The curvature of the energy in N for hard-core bosons on a trigonal bipyramid

The bonds ⟨ij⟩ are 1–2, 1–3, 1–4, 1–5, 2–3, 2–4, 2–5, 3–4, 3–5. N bosons, at most one to a site, have H = Σ [V nᵢnⱼ − t(bᵢ†bⱼ + bⱼ†bᵢ)]. With E(N) the lowest eigenvalue, is G = E(N + 1) + E(N − 1) − 2E(N) positive?
  (a) N = 3; t = 3; V = 2
  (b) N = 3; t = 1; V = 4
  (c) N = 3; t = 2 on 1–2, 1–3, 2–3 and 1 elsewhere; V = 1 on 1–2, 1–3, 2–3 and −1 elsewhere

Bounds are rounded outwards (lower ones down, upper ones up). Percentages come from the rounded numbers as printed.

(a) Take N = 2. No off-diagonal element is positive, so by Perron–Frobenius some ground state is nonnegative and has every symmetry. Up to the site permutations (1 2 3), (1 2) and (4 5), the amplitudes (with their weights) are ψ₁ on 11000 (3), ψ₂ on 10010 (6), ψ₃ on 00011 (1). The weight w counts the configurations that share an amplitude. H is symmetric for the squared norm Σ wψ², and ⟨H⟩ = Σ wψ(Hψ)/Σ wψ². On the amplitudes, H acts as
  (Hψ)₁ = −4ψ₁ − 12ψ₂
  (Hψ)₂ = −6ψ₁ − 4ψ₂ − 3ψ₃
  (Hψ)₃ = −18ψ₂
For any positive ψ, the lowest level is a weighted average of the entry-by-entry ratios Hψ/ψ, as the overlap of ψ with that nonnegative ground state shows. So the least ratio is a lower bound (Barta), while ⟨H⟩ is an upper bound. ψ = (33, 29, 36) gives Hψ = (−480, −422, −522), with ratios of about −14.55, −14.55, −14.5. The least gives E(2) ≥ −422/29 ≥ −14.5518, and ⟨H⟩ = (−47520 − 73428 − 18792)/(3267 + 5046 + 1296) ≤ −14.5426.

Take N = 3. The amplitudes (with their weights) are ψ₁ on 11100 (1), ψ₂ on 11010 (6), ψ₃ on 10011 (3). Now
  (Hψ)₁ = 6ψ₁ − 18ψ₂
  (Hψ)₂ = −3ψ₁ − 6ψ₃
  (Hψ)₃ = −12ψ₂ − 2ψ₃
ψ = (20, 19, 25) gives Hψ = (−222, −210, −278), with ratios of about −11.1, −11.05, −11.12. The least gives E(3) ≥ −11.12, and ⟨H⟩ = (−4440 − 23940 − 20850)/(400 + 2166 + 1875) ≤ −11.0853.

Take N = 4. The amplitudes (with their weights) are ψ₁ on 11110 (2), ψ₂ on 11011 (3). Now
  (Hψ)₁ = 12ψ₁ − 9ψ₂
  (Hψ)₂ = −6ψ₁ + 4ψ₂
ψ = (8, 11) gives Hψ = (−3, −4), with ratios of about −0.375, −0.36. The least gives E(4) ≥ −3/8 = −0.375, and ⟨H⟩ = (−48 − 132)/(128 + 363) = −180/491 ≤ −0.3665.

Hence G ≥ −0.375 − 14.5518 − 2·(−11.0853) = 7.2438 and G ≤ −0.3665 − 14.5426 − 2·(−11.12) = 7.3309, a range of 1.2% of the uncertified numerical value 7.262. So G > 0, and at any chemical potential μ strictly between 3.4665 and 10.7103, E − μN is lower at N = 3 than at 2 or 4.

(b) Take N = 2. Up to the site permutations (1 2 3), (1 2) and (4 5), the amplitudes (with their weights) are ψ₁ on 11000 (3), ψ₂ on 10010 (6), ψ₃ on 00011 (1). Now
  (Hψ)₁ = 2ψ₁ − 4ψ₂
  (Hψ)₂ = −2ψ₁ + 2ψ₂ − ψ₃
  (Hψ)₃ = −6ψ₂
ψ = (12, 13, 33) gives Hψ = (−28, −31, −78), with ratios of about −2.33, −2.38, −2.36. The least gives E(2) ≥ −31/13 ≥ −2.3847, and ⟨H⟩ = (−1008 − 2418 − 2574)/(432 + 1014 + 1089) = −400/169 ≤ −2.3668.

Take N = 3. The amplitudes (with their weights) are ψ₁ on 11100 (1), ψ₂ on 11010 (6), ψ₃ on 10011 (3). Now
  (Hψ)₁ = 12ψ₁ − 6ψ₂
  (Hψ)₂ = −ψ₁ + 10ψ₂ − 2ψ₃
  (Hψ)₃ = −4ψ₂ + 6ψ₃
ψ = (11, 14, 34) gives Hψ = (48, 61, 148), with ratios of about 4.36, 4.36, 4.35. The least gives E(3) ≥ 74/17 ≥ 4.3529, and ⟨H⟩ = (528 + 5124 + 15096)/(121 + 1176 + 3468) ≤ 4.3543.

Take N = 4. The amplitudes (with their weights) are ψ₁ on 11110 (2), ψ₂ on 11011 (3). Now
  (Hψ)₁ = 24ψ₁ − 3ψ₂
  (Hψ)₂ = −2ψ₁ + 18ψ₂
ψ = (7, 16) gives Hψ = (120, 274), with ratios of about 17.14, 17.125. The least gives E(4) ≥ 137/8 = 17.125, and ⟨H⟩ = (1680 + 13152)/(98 + 768) = 7416/433 ≤ 17.1271.

Hence G ≥ 17.125 − 2.3847 − 2·4.3543 = 6.0317 and G ≤ 17.1271 − 2.3668 − 2·4.3529 = 6.0545, a range of 0.38% of the numerical value 6.052. So G > 0, and at any chemical potential μ strictly between 6.739 and 12.7707, E − μN is lower at N = 3 than at 2 or 4.

(c) Take N = 2. Up to the site permutations (1 2 3), (1 2) and (4 5), the amplitudes (with their weights) are ψ₁ on 11000 (3), ψ₂ on 10010 (6), ψ₃ on 00011 (1). Now
  (Hψ)₁ = −3ψ₁ − 4ψ₂
  (Hψ)₂ = −2ψ₁ − 5ψ₂ − ψ₃
  (Hψ)₃ = −6ψ₂
ψ = (30, 34, 27) gives Hψ = (−226, −257, −204), with ratios of about −7.53, −7.56, −7.56. The least gives E(2) ≥ −257/34 ≥ −7.5589, and ⟨H⟩ = (−20340 − 52428 − 5508)/(2700 + 6936 + 729) ≤ −7.5519.

Take N = 3. The amplitudes (with their weights) are ψ₁ on 11100 (1), ψ₂ on 11010 (6), ψ₃ on 10011 (3). Now
  (Hψ)₁ = 3ψ₁ − 6ψ₂
  (Hψ)₂ = −ψ₁ − 5ψ₂ − 2ψ₃
  (Hψ)₃ = −4ψ₂ − 6ψ₃
ψ = (8, 15, 23) gives Hψ = (−66, −129, −198), with ratios of about −8.25, −8.6, −8.61. The least gives E(3) ≥ −198/23 ≥ −8.6087, and ⟨H⟩ = (−528 − 11610 − 13662)/(64 + 1350 + 1587) ≤ −8.5971.

Take N = 4. The amplitudes (with their weights) are ψ₁ on 11110 (2), ψ₂ on 11011 (3). Now
  (Hψ)₁ = −3ψ₂
  (Hψ)₂ = −2ψ₁ − 7ψ₂
ψ = (12, 31) gives Hψ = (−93, −241), with ratios of about −7.75, −7.77. The least gives E(4) ≥ −241/31 ≥ −7.7742, and ⟨H⟩ = (−2232 − 22413)/(288 + 2883) = −8215/1057 ≤ −7.7719.

Hence G ≥ −7.7742 − 7.5589 − 2·(−8.5971) = 1.8611 and G ≤ −7.7719 − 7.5519 − 2·(−8.6087) = 1.8936, a range of 1.7% of the numerical value 1.871. So G > 0, and at any chemical potential μ strictly between −1.0382 and 0.8229, E − μN is lower at N = 3 than at 2 or 4.